LiH³⁺ in a hard spheroid

Let r₁ and r₂ be the distances from z = −1.5 and z = 1.5 on the axis. An electron is kept to r₁ + r₂ < 4.5, with ψ = 0 on the boundary and H = −½∇² − 1/r₁ − 3/r₂, in atomic units. Enclose E, the lowest level with L_z = 1, in the 3D continuum.

Bounds are rounded outwards (lower ones down, upper ones up), as are the least and greatest ratios before they are added. Gaps come from the printed numbers.

Removing the wall and merging the charges gives E ≥ −2.

With ξ, η = (r₁ ± r₂)/3 and ψ = (x + iy) f(ξ)g(η), 2r₁r₂(H − ε)ψ/ψ = α(ξ) + β(η), where
  αf = (1 − ξ²)f″ − 4ξf′ − (4.5εξ² + 12ξ)f,
  βg = (η² − 1)g″ + 4ηg′ + (4.5εη² − 6η)g.
For positive f and g that vanish at the wall, min α + min β ≥ 0 proves E ≥ ε, and max α + max β ≤ 0 proves E ≤ ε, since (H − ε)ψ/ψ then has one sign (Barta). Put ξ = 1 + ½t in f and η = 1 − 2t in g, with derivatives in t from now on. When a quotient's numerator and denominator are expanded in t^j(1 − t)^(n − j), it is a weighted mean of the ratios of their coefficients.

At ε = 0.4:
  αf = −(4t + t²)f″ − (8 + 4t)f′ − (13.8 + 7.8t + 0.45t²)f, and a finite α needs f″(1) = −(12/5)f′(1),
  f = (1 − t)(28 − 25t + 8t² − t³) = 28 − 53t + 33t² − 9t³ + t⁴,
  α = (37.6 − 29.4t + 18t² − 9.35t³ + 4.2t⁴ + 0.45t⁵)/(28 − 25t + 8t² − t³),
  with ratios 37.6/28 ≈ 1.343, 158.6/115 ≈ 1.379, 276.4/188 ≈ 1.470, 244.25/153 ≈ 1.596, 109.9/62 ≈ 1.773, 21.5/10 ≈ 2.150.
  βg = −(t − t²)g″ − (2 − 4t)g′ − (4.2 − 4.8t − 7.2t²)g,
  g = 11 − 16t + 6t²,
  β = (−14.2 + 20t + 37.2t² − 86.4t³ + 43.2t⁴)/(11 − 16t + 6t²),
  with ratios −14.2/11 ≈ −1.291, −36.8/28 ≈ −1.314, 12/24 ≈ 0.500, −8.8/8 ≈ −1.100, −0.2/1 ≈ −0.200.
Since 1.34 − 1.32 > 0, E ≥ 0.4.

At ε = 0.6:
  αf = −(4t + t²)f″ − (8 + 4t)f′ − (14.7 + 8.7t + 0.675t²)f,
  f = (1 − t)(28 − 25t + 8t² − t³) = 28 − 53t + 33t² − 9t³ + t⁴,
  α = (12.4 − 32.1t + 27t² − 10.025t³ + 3.3t⁴ + 0.675t⁵)/(28 − 25t + 8t² − t³),
  with ratios 12.4/28 ≈ 0.443, 29.9/115 ≈ 0.260, 22.6/188 ≈ 0.120, 2.375/153 ≈ 0.016, −2.15/62 ≈ −0.035, 1.25/10 ≈ 0.125.
  βg = −(t − t²)g″ − (2 − 4t)g′ − (3.3 − 1.2t − 10.8t²)g,
  g = 14 − 19t + t² + 8t³ − 3t⁴,
  β = (−8.2 − 2.5t + 39.1t² − 26.4t³ − 53.7t⁴ + 82.8t⁵ − 32.4t⁶)/(14 − 19t + t² + 8t³ − 3t⁴),
  with ratios −8.2/14 ≈ −0.586, −51.7/65 ≈ −0.795, −96.4/116 ≈ −0.831, −59/102 ≈ −0.578, −46.3/47 ≈ −0.985, −9.1/11 ≈ −0.827, −1.3/1 ≈ −1.300.
Since 0.45 − 0.57 < 0, E ≤ 0.6.

Polynomials fitted to flatten α and β do better, and are checked exactly. Numerical solutions guide the fits and each ε. The ranges are taken at ε ≈ E, and gaps are relative to the rise 2.50 above the free level for charge 4. Degree 2 gave no enclosure.
degree | range of α | range of β | lower | upper | relative gap | seconds
3 | 0.92 | 0.28 | 0.34 | 0.62 | 0.11 | 0.1
4 | 0.019 | 0.030 | 0.493 | 0.505 | 0.0048 | 0.2
6 | 3.6e-4 | 5.5e-4 | 0.49708 | 0.49728 | 8.0e-5 | 0.1
8 | 7.8e-7 | 4.6e-6 | 0.4971755 | 0.4971768 | 5.2e-7 | 0.2
α and β approach the separation constants 0.8584 and −0.8584 (uncertified).

Varying the wall's ξ:
wall's ξ | lower | upper
1.35 | 2.0497 | 2.0498
1.5 | 0.4971 | 0.4972
1.7 | −0.4758 | −0.4757
1.9 | −0.9364 | −0.9363